The Hartree–Fock weight in beryllium oxide, from energy moments

Beryllium oxide, BeO, has a bond of 1.33 Å, with z pointing from Be to O. Ĥ is the Coulomb Hamiltonian of 8 electrons (4 more are frozen) in 8 orbitals: 3σ² 4σ² 1π⁴ of Hartree–Fock (RHF) in cc-pVTZ, and the 4 virtual combinations closest to the ANO-RCC-MB space. Its rounded integrals define a finite-basis problem, not the continuum one. Energies are in mEh, with totals counted from E(RHF) = −89.443 Eh. The Fock levels are 3σ −1150 (80% on O), 4σ −459 (95% on O), 1π −386 (80% on O), 5σ −38 (98% on Be), 2π 210 (80% on Be) and 6σ 514 (77% on Be). Percentages are uncertified weights of orbitals on atoms and, below, of vectors in excitations i → a of the RHF determinant (only the largest are listed).

ψ is the lowest of 492 ¹A₁ states (in C₂v), with energy E₀. Bound w = |⟨Φ|ψ⟩|², for the RHF determinant Φ, from its Lanczos coefficients a_k (diagonal) and b_k, which encode its energy moments, and a sharp floor under the second level. Bounds are rounded outwards. Widths are taken from the printed bounds; other table entries, intermediate steps and diagnostics use unrounded values.

As exceptions, (V/D)², the share of the variance and the share of the slack come from the printed numbers.

The second ¹A₁ level (81% 4σ → 5σ), rounded down, is β = 13. A verified Cholesky factorization of Ĥ − β plus a rank-one term proves that only ψ lies below it (this step needs the whole matrix, and is not timed below). So w is Φ's whole weight below 13. These are the heaviest excitations in ψ, each with the norm V and mean energy D of its part of ĤΦ, and the first-order weight (V/D)² (all uncertified):
excitation | coupling V | energy D | (V/D)² | weight in ψ
1π² → 2π² | 216 | 1078 | 0.040 | 0.039
4σ → 5σ | 0 | – | 0 | 0.027
4σ 1π → 5σ 2π | 90 | 996 | 0.0082 | 0.020
3σ 1π → 2π 6σ | 162 | 2019 | 0.0064 | 0.0047
1π → 2π | 0 | – | 0 | 0.0039

Their V² make up 76% of the variance, b₁² = 325.46². With a₁ = 0, Cantelli's inequality gives w ≥ 13²/(13² + 325.46²) ≈ 0.0015. Next, a₂ = 1692.95, so the Ritz values are 846.475 ∓ √(846.475² + 325.46²) = −60.41 and 1753.36. As E₀ is below the first, averaging (Ĥ − 1753.36)² in Φ gives w ≤ (325.46² + 1753.36²)/1813.77² ≈ 0.967 (Gauss). For the other side, the pivots of the Lanczos matrix minus β start from d₁ = −13, with d₂ = 1692.95 − 13 + 325.46²/13 = 9828.0. Closing the chain with a* = β + b₂²/d₂ = 13 + 1031.17²/9828.0 = 121.2 makes β an eigenvalue, with the levels −440.5, 13 and 2241.7 (Gauss–Radau) and the lowest eigenvector (1, −1.3535, 2.4848). No spectrum with these moments has less weight below β (Chebyshev–Markov–Stieltjes), so w ≥ 1/(1 + 1.3535² + 2.4848²) ≈ 0.111.

Repeating this for 10 steps (1 ms to find a_k and b_k), the lowest levels also enclose E₀ (Lehmann, Ritz). The last column uses the uncertified w = 0.8910:
k | a_k | b_k | d_k | a* | E₀ ≥ | E₀ ≤ | w ≥ | w ≤ | width/(1 − w)
1 | 0 | 325 | −13 | −8135 | −8147.9 | 0 | 0.001 | 1 | 9.2
2 | 1693 | 1031 | 9828 | 121 | −440.6 | −60.4 | 0.111 | 0.967 | 7.9
3 | 3128 | 1767 | 3007 | 1052 | −190.0 | −73.8 | 0.328 | 0.947 | 5.7
4 | 4256 | 2259 | 3205 | 1605 | −126.8 | −78.8 | 0.539 | 0.935 | 3.6
5 | 5438 | 2871 | 3833 | 2164 | −103.6 | −80.8 | 0.689 | 0.928 | 2.2
6 | 6473 | 3389 | 4309 | 2679 | −93.7 | −81.8 | 0.780 | 0.924 | 1.3
7 | 6745 | 3444 | 4067 | 2930 | −89.2 | −82.3 | 0.830 | 0.921 | 0.83
8 | 6083 | 2645 | 3153 | 2232 | −86.8 | −82.8 | 0.860 | 0.918 | 0.53
9 | 4446 | 2273 | 2215 | 2346 | −85.8 | −83.2 | 0.874 | 0.915 | 0.38
10 | 4946 | 2632 | 2600 | 2677 | −85.3 | −83.5 | 0.882 | 0.913 | 0.28

At k = 3, 91% of the slack is in the lower bound, whose spectrum puts 0.64 at 13. The true second level has 0.030, and the heaviest excited levels have 0.030 at 13 (81% 4σ → 5σ), 0.016 at 367 (60% 1π → 2π) and 0.010 at 716 (20% 1π² → 2π²), uncertified. Lowering β to −36 or −65 would leave w ≥ 0.070 or 0. Knowing E₀ = −84.74 would give Eckart's w ≥ 13/97.74 ≈ 0.133, and Gordon's w ≤ 1/(1 + (84.74/325.46)²) ≈ 0.937, and then [0.707, 0.922] at k = 2, [0.822, 0.915] at k = 3 and [0.862, 0.911] at k = 4.

Varying Be–O, with new orbitals each time:
Be–O | b₁ | a₂ | b₂ | β | w ≥ (Cantelli) | w at k = 2 | w later | heaviest excitation
1.20 Å | 315 | 1762 | 998 | 29 | 0.008 | [0.174, 0.971] | [0.9216, 0.9251] at k = 14 | 3.7% 1π² → 2π²
1.33 Å | 325 | 1693 | 1031 | 13 | 0.001 | [0.111, 0.967] | [0.8907, 0.8988] at k = 14 | 3.9% 1π² → 2π²
1.60 Å | 338 | 1498 | 1070 | −21 | none | [0.030, 0.956] | [0.8372, 0.8412] at k = 17 | 4.1% 4σ 1π → 5σ 2π
1.80 Å | 299 | 1191 | 925 | −30 | none | [0.017, 0.947] | [0.7470, 0.7509] at k = 18 | 6.2% 1π → 2π
2.10 Å | 237 | 997 | 694 | −22 | none | [0.021, 0.952] | [0.5940, 0.5994] at k = 20 | 11% 1π 4σ → 5σ 2π

So w falls at each step from 1.20 Å to 2.10 Å.